Temple and Schur bounds for Cr₂Cu₂ as a triangle with a dangling site

Sites 1, 2 are Cr³⁺ (s = 3/2); sites 3, 4 are Cu²⁺ (s = 1/2). H = Σ J Sᵢ·Sⱼ over 4 bonds (model values, cm⁻¹):
J = 25 on 3–4
J = 20 on 1–3
J = 15 on 2–3
J = 8 on 1–2
Bound E(S), the lowest energy of total spin S, and find the ground state's spin.

Bounds are rounded outwards (lower ones down, upper ones up), and the squared elements w and the terms of Schur's sum are rounded up. Errors and differences come from the printed numbers.

With S(…) summing spins, H is H₀ = 8 S₁·S₂ + 20 S(1,2,4)·S₃ plus V = −5 S₂·S₃ + 5 S₃·S₄. If S(1,2) and S(1,2,4) have spins a and b, H₀ has Kambe's levels ε = 4 a(a+1) − 10 b(b+1) + 10 S(S+1) − 37.5. Piece by piece,
  −5 S₂·S₃ ≥ −5×(3/2)×(1/2) = −3.75
  5 S₃·S₄ ≥ −5×(1/2)×(1/2 + 1) = −3.75
So V ≥ −3.75 − 3.75 = −7.5.

By Weyl, a sector's nth level is at least its nth ε − 7.5; ρ is this bound for n = 2. Its first Kambe state has ⟨H⟩ = η ≥ E, where each bond of V adds J × projection factors × the dot product of the groups it joins. V's squared elements w to other states follow from 6j symbols, and only nonzero ones are listed. Temple gives E ≥ η − Σw/(ρ − η) if η < ρ. The Schur complement gives E ≥ L if L < ρ and Σ w/(ε − 7.5 − L) ≤ η − L.

S = 1, 4 multiplets: (a, b) = (1, 3/2) at ε = −47, (2, 3/2) at −31, (0, 1/2) at −25, (1, 1/2) at −17.
  η = −47 − 5×(1/3)×(−5/4) + 5×(1/3)×(−5/4) = −47, and ρ = −38.5.
  To (2, 3/2) at −31: w = 5²×1/12 < 2.084
  To (0, 1/2) at −25: w = 5²×5/6 < 20.84
  To (1, 1/2) at −17: w = (−5 − 2×5)²×1/18 = 12.5
  Temple: E ≥ −47 − 35.424/8.5 ≥ −51.17.
  Schur: L = −48.98 works, as 2.084/10.48 + 20.84/16.48 + 12.5/24.48 ≤ 0.199 + 1.265 + 0.511 = 1.975 ≤ 1.98.

S = 0, 2 multiplets: (a, b) = (0, 1/2) at ε = −45, (1, 1/2) at −37.
  η = −45 + 0 + 5×(−3/4) = −48.75, and ρ = −44.5.
  To (1, 1/2) at −37: w = 5²×15/16 < 23.44
  Temple: E ≥ −48.75 − 23.44/4.25 ≥ −54.27, worse than Weyl's −52.5.
  Schur: L = −51.92 works, as 23.44/7.42 ≤ 3.16 ≤ 3.17.

S = 2, 4 multiplets: (a, b) = (2, 5/2) at ε = −41, (3, 5/2) at −17, (1, 3/2) at −7, (2, 3/2) at 9.
  η = −41 − 5×(2/5)×(−7/4) + 5×(1/5)×(−7/4) = −39.25, and ρ = −24.5.
  To (3, 5/2) at −17: w = 5²×7/400 = 0.4375
  To (1, 3/2) at −7: w = 5²×18/25 = 18
  To (2, 3/2) at 9: w = (−5 − 2×5)²×3/50 = 13.5
  Temple: E ≥ −39.25 − 31.9375/14.75 ≥ −41.42.
  Schur: L = −40.3 works, as 0.4375/15.8 + 18/25.8 + 13.5/41.8 ≤ 0.028 + 0.698 + 0.323 = 1.049 ≤ 1.05.

Diagonalization certifies −48.359 ≤ E(1) ≤ −48.358. Errors from that upper end, relative to η − E ≈ −47 + 48.358 = 1.358, with Schur and Ritz keeping the lowest Kambe states exactly:
  Weyl: ≥ −54.5 (452%)
  Temple: ≥ −51.17 (207%)
  1 state: ≥ −48.98 (46%), ≤ −47 (100%)
  2 states: ≥ −48.97 (45%), ≤ −47.09 (93%)
  3 states: ≥ −48.47 (8.2%), ≤ −47.95 (30%)
Second-order perturbation theory, −47 − 2.084/16 − 20.84/22 − 12.5/30 ≈ −48.49, is too low by 9.7% of η − E.

For other spins Weyl gives E(3) ≥ −34.5 from (3, 7/2), E(4) ≥ 45.5 from (3, 7/2). So S = 0 is lowest, by between −48.359 + 48.75 = 0.391 and −48.358 + 51.92 = 3.562 cm⁻¹.